32 + 12 unequal charges on the sphere S⁴ with the Yukawa repulsion exp(−2r)/r

44 classical particles lie on the unit sphere in ℝ⁵: 32 of kind A with charge q = 1 and 12 of kind B with charge q = 4. A pair at chord distance r has the energy qq′ times exp(−2r)/r. Enclose the lowest total energy E₀.

Bounds are rounded outwards (lower ones down, upper ones up). Unless stated otherwise, gaps come from the printed bounds.

Write exp(−2r)/r as f(t), with t = x·y = 1 − r²/2. The zonal polynomials of S⁴ are P₁ = t, P₂ = (5t² − 1)/4, P₃ = (7t³ − 3t)/4, P₄ = (21t⁴ − 14t² + 1)/8, … By the addition theorem, Σ_ij z_i z_j P_k(t_ij) ≥ 0 for any weights z.

First take z = q. Then any h = Σ c_k P_k ≤ f with c₁, c₂, … ≥ 0 gives E₀ ≥ [6400c₀ − 224h(1)]/2, as Σq = 80 and Σq² = 224. That is the Delsarte–Yudin problem for M = 200/7 ≈ 28.571 equal particles. If their low multipoles vanished, a particle's partners would have Σ t^j = M⟨t^j⟩ − 1, with the uniform average ⟨t^j⟩, that is −1, 4.7143, −1, 1.449, −1, … The best h of degree m touches f at the nodes t of their Gauss or Radau rule, with weights w, and proves 112 Σ w f. The table uses the unrounded t and w.
m | t (w) | f(t) | lower bound
1 | −0.036 (27.57) | 0.03902 | 120.4
2 | −1 (4.26), 0.140 (23.31) | 0.009158, 0.05532 | 148.8
3 | −0.504 (12.05), 0.327 (15.52) | 0.01797, 0.08460 | 171.3
4 | −1 (0.9), −0.389 (13.08), 0.367 (13.59) | 0.009158, 0.02140, 0.09368 | 174.87

A single h touches f at the same t for all pairs, whatever their charges. Instead give pairs of the kinds a and b their own h_ab = c_ab + Σ G_k[a, b] P_k ≤ f. If the matrices G_k are positive semidefinite, each multipole term T_k = ½ Σ_ij q_i q_j G_k[a_i, a_j] P_k(t_ij) is nonnegative, and E is a constant plus Σ_pairs qq′(f − h_ab) + Σ T_k. A certificate of degree 4, checked in interval arithmetic, is
h_AA = 0.073437 + 0.16301 P₁ + 0.1749 P₂ + 0.13987 P₃ + 0.0637 P₄
h_AB = 0.071227 + 0.14329 P₁ + 0.13966 P₂ + 0.08933 P₃ + 0.03089 P₄
h_BB = 0.067117 + 0.12596 P₁ + 0.11153 P₂ + 0.05851 P₃ + 0.01498 P₄
The G_k pass an exact positivity test, with determinants 7.2×10⁻⁷, 1.7×10⁻⁶, 0.00020, 3.4×10⁻⁸. The constant is qq′c_ab for each pair, less ½q² Σ_k G_k[a, a] for each particle:
E₀ ≥ 496 × 0.073437 + 1536 × 0.071227 + 1056 × 0.067117 − 16 × 0.54148 − 96 × 0.31098 = 178.187216.

Semidefinite programs give the best certificates. The middle columns are the dual optimum's nearest shell with at least 0.05 partners, as t (partners), and are uncertified.
degree | A around A | A around B | B around B | lower bound | seconds
1 | 0.009 (31) | −0.029 (32) | −0.068 (11) | 120.7 | 0.06
2 | 0.212 (26.81) | 0.151 (26.2) | 0.086 (9.67) | 149.3 | 0.1
4 | 0.551 (11.97) | 0.387 (15.32) | 0.23 (6.86) | 178.21 | 0.2
5 | 0.605 (9.08) | 0.407 (14.5) | 0.225 (7.01) | 180.11 | 0.2
6 | 0.607 (8.51) | 0.423 (13.79) | 0.236 (6.67) | 180.717 | 0.3
10 | 0.599 (10.99) | 0.431 (10.01) | 0.253 (7.88) | 180.896 | 0.5
18 | 0.598 (10.91) | 0.431 (10.2) | 0.253 (7.77) | 180.897 | 0.95

The best of 800 numerical descents has its nearest pairs in these ranges (up to four in a row).
pairs | t (partners) | energy of all such pairs
A around A | 0.71 to −0.92 (31) | 38.326
A around B | 0.5 to 0.24 (12.25), 0.16 to −0.62 (17.83), −0.69 to −0.93 (1.92) | 90.644
B around B | 0.32 to 0.2 (6.33), −0.38 to −0.4 (0.5), −0.47 to −0.68 (4.17) | 52.683
So 180.897 ≤ E₀ ≤ 181.653. Relative to the correlation energy (the 98.31 saved over random positions), the gap is 6.9% with a single h of degree 4, and with matrices 62% at degree 1, 33% at 2, 3.5% at 4, 1.6% at 5, 0.95% at 6, 0.77% at 10 and 0.77% at 18.

From unrounded values, the last gap comes from f − h on AB pairs (25%), f − h on AA pairs (19%), T₇ (13%), T₆ (12%) and other terms, each no larger (31% in all). In the degree-18 certificate, the top eigenvectors of G₁, G₂, …, times the charges, weight a B 3.36, 2.91, 2.24, 1.38, 0.33, −0.82, −2.15 times as much as an A, against the charge ratio 4.